An off-centre donor in a parabolic well

The confinement has ω_z = 0.25. In effective atomic units and without spin, H = ½p² + 0.03125(z − 4)² − 1/r. Enclose E, the second level with L_z = m = 1, in the 3D continuum.

Bounds, including intermediate ones, are rounded outwards (lower ones down, upper ones up). Gaps and percentages come from the printed numbers.

Expanded, H = H₀ − 1/r with H₀ = ½p² + 0.03125z² − 0.25z + 0.5. Its spectrum in the sector starts at E₀ = 0.5·0.25 = 0.125.

Dropping the harmonic terms leaves the Coulomb level n = 3, so E ≥ −1/18. Giving 0.345p² to the attraction puts its level n = 3 at −(1/18)/0.69. Then H₀ − 0.345p² starts at 0.125·√0.31 ≥ 0.06959. Together, E ≥ −0.01093.

To prove E ≥ ε, show that H − ε has at most one negative eigenvalue. For a share t of the kinetic energy, write H − ε = [t(p² + λ²)/2 − 1/r] + W. The bracket is diagonal in the Sturmians, which are Coulomb functions with the common exponent λ and ⟨1/r⟩ = 1. Its entries are tλn − 1, with n = radial nodes + ℓ + 1, so only the first few are negative. If W ≥ 0, then W ≥ WP(PWP)⁻¹PW for any projector P (Aronszajn), and with P on a few Sturmians that leaves a finite matrix.

Now P takes all Sturmians with n ≤ N. The upper bound is Rayleigh–Ritz's in the same shells, with its own λ, and both are checked in interval arithmetic.
N | functions | λ | t | lower | upper | gap/binding | seconds, given λ
3 | 3 | 0.5 | 0.61 | 0.001 | 0.61 | 12 | 0.03
4 | 6 | 0.6 | 0.44 | 0.014 | 0.32 | 6.1 | 0.03
6 | 15 | 0.6 | 0.32 | 0.045 | 0.172 | 2.5 | 0.03
8 | 28 | 0.8 | 0.19 | 0.051 | 0.121 | 1.4 | 0.03
11 | 55 | 0.8 | 0.162 | 0.060 | 0.097 | 0.74 | 0.06
15 | 105 | 0.8 | 0.15 | 0.0672 | 0.0820 | 0.30 | 0.07
21 | 210 | 1.2 | 0.068 | 0.0706 | 0.0763 | 0.11 | 0.2
29 | 406 | 1.2 | 0.065 | 0.0739 | 0.07504 | 0.023 | 0.5
37 | 666 | 1.2 | 0.064 | 0.07472 | 0.07492 | 0.0040 | 1
The binding energy obeys 0.05008 ≤ E₀ − E ≤ 0.05028, and relative gaps use its lower end. The earlier lower bounds fall short of the best upper one by 261% (free atom) and 171% (shared kinetic energy).

Keeping only the lowest angular momenta, at N = 21 and the same λ, with t searched afresh:
max ℓ | its weight in ψ at N = 37 (uncertified) | lower | upper
1 | 0.3145 | −0.05 | 0.76
2 | 0.1521 | −0.017 | 0.28
3 | 0.1029 | −0.001 | 0.24
4 | 0.1550 | 0.015 | 0.19
5 | 0.0127 | 0.030 | 0.148

The best Ritz function's moments (uncertified) are ⟨1/r⟩ ≈ 0.0850, ⟨x² + y²⟩ ≈ 223, ⟨z²⟩ ≈ 17.4 and ⟨z⟩ ≈ 3.92.

Other levels, bounded the same way:
sector | level | lower | upper | level − E ≥ | ≤
m = 0 | 1 | −0.103259 | −0.103257 | −0.178179 | −0.177977
m = 2 | 1 | 0.06593 | 0.06610 | −0.00899 | −0.00862
m = 1 | 1 | 0.023504 | 0.023507 | −0.051416 | −0.051213

Varying the offset, which leaves E₀ the same:
offset | binding at least | at most
0.4 | 0.06876 | 0.06887
2.4 | 0.05979 | 0.06012
4 | 0.05008 | 0.05028